Proving Temple's hypothesis for ¹Σg⁺, ³Σu⁺ and ¹Σu⁺ in two electrons on four charges 3/2 (line with spacings R, 2R and R, R = 1.5 bohr)

Two electrons move in the continuum around fixed point charges: X(1), X(2), X(3) and X(4) lie on a line in that order, with spacings R, 2R and R, where R = 1.5. In atomic units Ĥ = h₁ + h₂ + 1/r₁₂, with h = −∇²/2 − (3/2)/r_X(1) − (3/2)/r_X(2) − (3/2)/r_X(3) − (3/2)/r_X(4). Energies omit the Coulomb energy among the centres, 2·(9/4)/1.5 + (9/4)/3 + 2·(9/4)/4.5 + (9/4)/6 = 5.125. The point group is D∞h, of whose rotations about the z axis only multiples of 45° are used to sort the states. In each of the sectors ¹Σg⁺ (totally symmetric), ³Σu⁺ (transforming like z) and ¹Σu⁺, the levels are E₀ ≤ E₁ ≤ …, with each multiplet counted once. How much repulsion must a bound on E₁ keep for Temple's inequality to bound E₀?

Bounds are rounded outwards (lower ones and ρ down, upper ones up). Gaps and widths come from the printed numbers, and the gaps are rounded up.

For a normalized ψ of K symmetrized correlated Gaussians, λ = ⟨Ĥ⟩ is an upper bound and r = (Ĥ − λ)ψ is the residual. If λ < ρ ≤ E₁, then (Ĥ − E₀)(Ĥ − ρ) ≥ 0, which gives Temple's E₀ ≥ λ − ‖r‖²/(ρ − λ). Even with half its kinetic energy, h is certified to stay above −5.1. So with T the electrons' kinetic energy and any s > 0, Ĥ + c ≥ (T + s)/2 for c = 10.2 + s/2. Dividing the product by Ĥ + c discounts the residual's short wavelengths, and gives the weighted bound E₀ ≥ λ − μ(ρ + c)/(ρ − λ) for a certified μ ≥ 2⟨r|(T + s)⁻¹|r⟩. Both norms are rounded up far enough to cover the rounding of λ.

The states of h below −0.91 are counted by the eigenvalues above 1 of its Birman–Schwinger kernel. Expanding that in 1540 Sturmians, with a bound on the rest, shows that eigenvalue number 24 is at most 0.986, so there are only 23: 5×σg + 4×σu + 3×πu + 2×πg + δg + δu. Gaussian orbitals |i⟩ approximate those, and πg + σg + πu more allow for correlation. Bounds on their residuals prove h ≥ Σ eᵢ|i⟩⟨i| − 0.91(1 − P), where P projects on all 28. These are the main ones used below, with their radius about the centre of charge, their mean inverse distance from each kind of centre (which shows where they sit) and their e:

orbital | √⟨r²⟩ | ⟨1/r_X(1)⟩ | ⟨1/r_X(2)⟩ | e
1σg | 2.22 | 0.60 | 0.83 | −3.0908
1σu | 2.34 | 0.64 | 0.82 | −3.0483
2σg | 2.61 | 0.70 | 0.58 | −2.3321
2σu | 2.78 | 0.73 | 0.67 | −2.1812
3σg | 2.8 | 0.35 | 0.55 | −1.5404
4σg | 3.1 | 0.37 | 0.42 | −1.2392

Without repulsion a configuration has its bare energy, the sum of its e. A state with an electron outside P is only known to lie above −3.0908 − 0.91 = −4.0008, a ceiling on every bound from these orbitals. Bazley's projection restores part of the repulsion: by Cauchy–Schwarz, 1/r₁₂ is at least the operator that is (Q r₁₂ Q)⁻¹ on a set Q of configurations and 0 elsewhere, so that replacement lowers every level. A bound is set either by an eigenvalue of the matrix inside Q or by something left outside. Q starts from the lowest two configurations. Each later step adds the lowest one outside if that holds the bound down, and otherwise the one that gains most at that step. The first few give a certificate: with their bare energies D on a diagonal and a rounded matrix M ≥ Q r₁₂ Q, completing squares in D + M⁻¹ − x leaves as many negative ones as there are eigenvalues below x. That is done with the exact M⁻¹ and shown rounded, without terms under 0.0005, and rounding M and x can leave it a little below the table's row for the same configurations. The conclusions use each table's last row, and not these short certificates. Each table also shows how far below λ the two bounds on E₀ fall with that ρ, rounded up.

¹Σg⁺ has 6·7/2 (σg⊗σg) + 4·5/2 (σu⊗σu) + 4·5/2 (πu⊗πu) + 3·4/2 (πg⊗πg) + 1·2/2 (δg⊗δg) + 1·2/2 (δu⊗δu) = 49 configurations. With K = 256 (94 s), λ = −5.8859210, ‖r‖² = 0.0387, s = 2, c = 11.2 and μ = 1.52×10⁻⁶.

added to Q | its bare energy | ρ set by | ρ | ρ − λ | Temple gap | weighted gap
nothing |  | (1σu)² | −6.097 | −0.2110790 | no bound | no bound
(1σg)² | −3.0908 − 3.0908 = −6.1816 | Q's matrix | −5.815 | 0.0709210 | 0.546 | 0.0001155
(1σu)² | −3.0483 − 3.0483 = −6.0966 | Q's matrix | −5.429 | 0.4569210 | 0.0847 | 0.0000192
1σg 3σg | −3.0908 − 1.5404 = −4.6312 | 1σg 2σg | −5.423 | 0.4629210 | 0.0836 | 0.0000190
1σg 2σg | −3.0908 − 2.3321 = −5.4229 | Q's matrix | −5.419 | 0.4669210 | 0.0829 | 0.0000189
(2σg)² | −2.3321 − 2.3321 = −4.6642 | Q's matrix | −5.410 | 0.4759210 | 0.0814 | 0.0000185
(2σu)² | −2.1812 − 2.1812 = −4.3624 | Q's matrix | −5.399 | 0.4869210 | 0.0795 | 0.0000182
all 49 |  | Q's matrix | −5.366 | 0.5199210 | 0.0745 | 0.0000171

In this order it takes one configuration to lift ρ above λ. For the first three, with x = −5.422:

rows of M | rows of M⁻¹, to four decimals | diagonal of D + M⁻¹ − x
2.73  −1.37  −0.27 | 0.4919  0.2397  0.0541 | −0.2677
−1.37  2.85  −0.17 | 0.2397  0.4688  0.0450 | −0.2058
−0.27  −0.17  3.21 | 0.0541  0.0450  0.3185 | 1.1093

The quadratic form is about 1.109(v₃ + 0.049v₁ + 0.041v₂)² − 0.270(v₁ − 0.879v₂)² + 0.0011v₂². Outside Q nothing is below 1σg 2σg at −5.4229, so E₁ ≥ −5.4229.

³Σu⁺ has 6·4 (σg⊗σu) + 4·3 (πu⊗πg) + 1·1 (δg⊗δu) = 37 configurations. With K = 256 (99 s), λ = −5.88374401, ‖r‖² = 0.0290, s = 2, c = 11.2 and μ = 7.44×10⁻⁷.

added to Q | its bare energy | ρ set by | ρ | ρ − λ | Temple gap | weighted gap
nothing |  | 1σu 2σg | −5.381 | 0.50274401 | 0.0577 | 0.00000862
1σg 1σu | −3.0908 − 3.0483 = −6.1391 | 1σu 2σg | −5.381 | 0.50274401 | 0.0577 | 0.00000862
1σu 2σg | −3.0483 − 2.3321 = −5.3804 | 1σg 2σu | −5.272 | 0.61174401 | 0.0475 | 0.00000721
1σg 2σu | −3.0908 − 2.1812 = −5.2720 | Q's matrix | −5.095 | 0.78874401 | 0.0368 | 0.00000576
2σg 2σu | −2.3321 − 2.1812 = −4.5133 | Q's matrix | −5.084 | 0.79974401 | 0.0363 | 0.00000569
1σu 4σg | −3.0483 − 1.2392 = −4.2875 | Q's matrix | −5.080 | 0.80374401 | 0.0361 | 0.00000567
1σu 3σg | −3.0483 − 1.5404 = −4.5887 | Q's matrix | −5.078 | 0.80574401 | 0.0360 | 0.00000566
all 37 |  | Q's matrix | −5.075 | 0.80874401 | 0.0359 | 0.00000564

Dropping the repulsion already gives ρ > λ. For the first three, with x = −5.096:

rows of M | rows of M⁻¹, to four decimals | diagonal of D + M⁻¹ − x
4.16  −0.82  0.62 | 0.2552  0.0525  −0.0300 | −0.7879
−0.82  3.31  −1.18 | 0.0525  0.3585  0.1216 | 0.0741
0.62  −1.18  3.21 | −0.0300  0.1216  0.3620 | 0.1860

The quadratic form is about −0.788(v₁ − 0.067v₂ + 0.038v₃)² + 0.187(v₃ + 0.639v₂)² + 0.0011v₂². Outside Q nothing is below 1σu 3σg at −4.5887, so E₁ ≥ −5.096, against the table's −5.095.

¹Σu⁺ has 6·4 (σg⊗σu) + 4·3 (πu⊗πg) + 1·1 (δg⊗δu) = 37 configurations. With K = 256 (95 s), λ = −5.316039, ‖r‖² = 0.0521, s = 2, c = 11.2 and μ = 5.18×10⁻⁶.

added to Q | its bare energy | ρ set by | ρ | ρ − λ | Temple gap | weighted gap
nothing |  | 1σu 2σg | −5.381 | −0.064961 | no bound | no bound
1σg 1σu | −3.0908 − 3.0483 = −6.1391 | 1σu 2σg | −5.381 | −0.064961 | no bound | no bound
1σu 2σg | −3.0483 − 2.3321 = −5.3804 | 1σg 2σu | −5.272 | 0.044039 | 1.19 | 0.000698
1σg 2σu | −3.0908 − 2.1812 = −5.2720 | Q's matrix | −5.096 | 0.220039 | 0.237 | 0.000144
1σu 3σg | −3.0483 − 1.5404 = −4.5887 | Q's matrix | −5.091 | 0.225039 | 0.232 | 0.000141
1σu 4σg | −3.0483 − 1.2392 = −4.2875 | Q's matrix | −5.087 | 0.229039 | 0.228 | 0.000139
2σg 2σu | −2.3321 − 2.1812 = −4.5133 | Q's matrix | −5.086 | 0.230039 | 0.227 | 0.000138
all 37 |  | Q's matrix | −5.082 | 0.234039 | 0.223 | 0.000136

In this order it takes two configurations to lift ρ above λ. For the first three, with x = −5.096:

rows of M | rows of M⁻¹, to four decimals | diagonal of D + M⁻¹ − x
1.418  −0.130  0.207 | 0.7127  0.0087  −0.0455 | −0.3304
−0.130  2.798  −1.501 | 0.0087  0.4915  0.2492 | 0.2071
0.207  −1.501  2.953 | −0.0455  0.2492  0.4685 | 0.2925

The quadratic form is about −0.330(v₁ − 0.026v₂ + 0.138v₃)² + 0.299(v₃ + 0.830v₂)² + 0.0014v₂². Outside Q nothing is below 1σu 3σg at −4.5887, so E₁ ≥ −5.096.

Below, E₀ is enclosed by λ and the smallest gap. Separate Ritz calculations bound E₁ from above. The width of E₀'s enclosure is given relative to the ionization energy (the ion's ground energy, from a separate trial function, less this level's upper bound: −3.090 + 5.885 = 2.795 for ¹Σg⁺, −3.090 + 5.883 = 2.793 for ³Σu⁺, −3.090 + 5.316 = 2.226 for ¹Σu⁺).

sector | leading configurations of E₀ → E₁ (uncertified) | E₀ | width | E₁ | E₁ − E₀
¹Σg⁺ | (1σg)² (56%) → (1σu)² (50%) | [−5.8859381, −5.8859210] | 0.00061% | [−5.366, −5.291] | [0.519, 0.595]
³Σu⁺ | 1σg 1σu (99%) → 1σu 2σg (67%) | [−5.88374965, −5.88374401] | 0.00020% | [−5.075, −5.067] | [0.808, 0.817]
¹Σu⁺ | 1σg 1σu (88%) → 1σu 2σg (54%) | [−5.316175, −5.316039] | 0.0061% | [−5.082, −5.068] | [0.234, 0.249]

The lowest triplet is ³Σu⁺, as the same methods give ³Σg⁺ ≥ −5.1202, ³Πu ≥ −4.4845, ³Πg ≥ −4.4567 and at least −4.0008 in every other sector.